Anticommutation bounds for Ising bonds with mixed axes in a field on a 10-site fragment of the triangular lattice

With Pauli matrices X, Y, Z on 10 sites, H is the sum of
XᵢXⱼ on i–j = 3–5, 5–6, 6–8
ZᵢZⱼ on i–j = 1–2, 3–6, 4–5, 5–8, 6–7, 9–10
2YᵢYⱼ on i–j = 1–3, 2–3, 8–9, 8–10
−Zᵢ on every site
Bound its lowest eigenvalue E₀.

Bounds, including those on the stars' eigenvalues, are rounded outwards (lower ones down, upper ones up). Percentages come from the printed bounds.

The 23 terms alone give E₀ ≥ −19×1 − 4×2 = −27. If strings P anticommute in pairs, (Σ cP)² = Σ c². Split H into such groups, and add up their minima:
  X₃X₅ + 2Y₂Y₃ − Z₃ ≥ −√6
  X₅X₆ + Z₅Z₈ ≥ −√2
  X₆X₈ + 2Y₈Y₁₀ − Z₈ ≥ −√6
  2Y₁Y₃ − Z₁ ≥ −√5
  2Y₈Y₉ − Z₉ ≥ −√5
  the 11 terms left, one by one, ≥ −11
So E₀ ≥ −2×√6 − √2 − 11×1 − 2×√5 ≥ −21.786.

Halving some terms between two groups does better:
  0.5X₃X₅ + Z₃Z₆ + Y₁Y₃ ≥ −1.5
  0.5X₃X₅ + Y₁Y₃ − Z₃ ≥ −1.5
  0.5X₅X₆ + Z₄Z₅ ≥ −√1.25
  0.5X₅X₆ + Z₆Z₇ ≥ −√1.25
  0.5X₆X₈ + Z₅Z₈ + Y₈Y₁₀ ≥ −1.5
  0.5X₆X₈ + Y₈Y₉ − Z₈ ≥ −1.5
  Z₁Z₂ + Y₂Y₃ ≥ −√2
  Z₉Z₁₀ + Y₈Y₁₀ ≥ −√2
  Y₂Y₃ − Z₂ ≥ −√2
  Y₈Y₉ − Z₉ ≥ −√2
  the 6 terms left, one by one, ≥ −6
So E₀ ≥ −4×1.5 − 2×√1.25 − 4×√2 − 6×1 ≥ −19.893.

Or split H into stars, each with the field on a site and half of each of its bonds. Their lowest eigenvalues are at least −1.803 for {1,2,9,10}, −2.55 for {3,8}, −1.5 for {4,7} and −2.237 for {5,6}, so E₀ ≥ −19.786.

From above, take a stabilizer state with Z₄ = Z₇ = +1 and X₅X₆ = Y₁Y₃ = Y₂Y₃ = Y₈Y₉ = Y₈Y₁₀ = −1. The other 16 terms average 0, as each anticommutes with one of these (X₃X₅ with Y₁Y₃, X₆X₈ with Y₈Y₉, Z₁Z₂ with Y₁Y₃, Z₃Z₆ with X₅X₆, Z₄Z₅ with X₅X₆, Z₅Z₈ with X₅X₆, Z₆Z₇ with X₅X₆, Z₉Z₁₀ with Y₈Y₉, …). So E₀ ≤ −4×2 − 3×1 = −11.

Diagonalization certifies −12.97315 ≤ E₀ ≤ −12.97314. Relative to that upper bound, the groups are 53% off, the stars 53% and the stabilizer state 15%. A moment bound minimizes ⟨H⟩ requiring only ⟨O†O⟩ ≥ 0, for O in the span of 1 and:
  the 30 single Paulis (41 moments after symmetry): E₀ ≥ −18.381, 42% off
  the 23 terms, knowing only which anticommute (Lovász): E₀ ≥ −19.285, 49% off
  the terms, with their true products (80 moments): E₀ ≥ −13.311, 2.6% off
  + all strings on a site or bond (396 moments, 0.6 s): E₀ ≥ −12.989, 0.12% off
  + products of touching terms (477 moments, 0.9 s): E₀ ≥ −12.9749, 0.014% off
  + products of any two terms (1378 moments, 19 s): E₀ ≥ −12.97315, <0.001% off

Uncertified means of each type of term:
term | Lovász | last relaxation | a ground state
XX | −0.309 | −0.457 | −0.457
ZZ | −0.823 | −0.446 | −0.446
YY | −0.612 | −0.824 | −0.824
Z | 0.852 | 0.233 | 0.233